An electron outside a charged metal sphere

The sphere has radius a = 3 and charge 2, and the electron has ℓ = 1. At height z, with the centrifugal term included, v = 0.25/z − 0.25/(z + 6) − 2.5/(z + 3)² + 2/(z + 3). In atomic units H = −½ d²/dz² + V on the continuum z > 0, with a hard wall at 0 and V = −v. Enclose E, the lowest level.

Bounds are rounded outwards (lower ones down, upper ones up). Gaps and percentages come from the printed numbers.

Near 0, v ≈ 0.25/z + 25/72, and far out v ≈ 2/(z + 3) − 1/(z + 3)² + 13.5/(z + 3)⁴.

The positive function ψ = z (z + 4.2)^(1.848) exp(−0.69z) has
  Hψ/ψ = V − 0.23805 + 0.25/z + 1.71512/(z + 4.2) − 0.783552/(z + 4.2)².
Interval arithmetic shows that this exceeds −0.252 everywhere, so by Barta's theorem E does too.
Some values, each from the unrounded v:
z | z·v | V | Hψ/ψ
0.1 | 0.284 | −2.84 | −0.226
0.3 | 0.351 | −1.17 | −0.232
0.8 | 0.503 | −0.629 | −0.243
2 | 0.788 | −0.394 | −0.251
3 | 0.958 | −0.319 | −0.251
5 | 1.19 | −0.238 | −0.249
8 | 1.40 | −0.175 | −0.246
20 | 1.70 | −0.0851 | −0.241

Temple's E ≥ ⟨H⟩ − variance/(ρ − ⟨H⟩) needs a floor ρ under all but one level. Counting nodes in a staircase below V gives ρ = −0.131. The trial φ = z (1 + 0.34z)exp(−0.59z) has Hφ = z (0.14215 − 0.059177z)exp(−0.59z) + (V + 0.25/z)φ, so ⟨H⟩ ≈ 0.0892 − 0.3383 = −0.2491, the first term being kinetic, with variance 4.09e-5. Subtracting 4.09e-5/0.118 gives E ≥ −0.2495.

Lehmann's and Ritz's bounds from z (1 + (α − 0.25)z)exp(−αz), with a geometric sequence of α chosen afresh in each row. The moments (uncertified) are Ritz's, and the variance is that of the mixture with the highest Temple bound. Gaps are relative to the binding at the best upper bound.
functions | first α | ratio | ⟨z⟩ | ⟨v⟩ | variance | lower | upper | gap/binding | seconds, given the α
1 | 0.59 | – | 3.39 | 0.338 | 4.1e-5 | −0.24950 | −0.24914 | 0.0014 | 0.008
2 | 0.63 | 1.5 | 3.29 | 0.343 | 2.8e-6 | −0.249365 | −0.249348 | 6.8e-5 | 0.01
3 | 0.54 | 1.2 | 3.26 | 0.344 | 1.9e-6 | −0.2493642 | −0.2493624 | 7.2e-6 | 0.01
5 | 0.5 | 1.3 | 3.26 | 0.344 | 1.5e-8 | −0.249363170 | −0.249363157 | 5.2e-8 | 0.02

So −0.249363170 ≤ E ≤ −0.249363157. Half of the variance comes from z < 5.5 with one function, and from z < 10 with 5. Relative to the binding energy, the earlier lower bound falls short of the best upper one by 1.1% (Barta). The state is bound by about 6790 meV, 0.17 nm above the wall on average.

Varying a:
a | lower | upper
1.05 | −0.38464 | −0.38463
2.1 | −0.29516 | −0.29515
3 | −0.24937 | −0.24936
4.2 | −0.20957 | −0.20956
8.4 | −0.14246 | −0.14245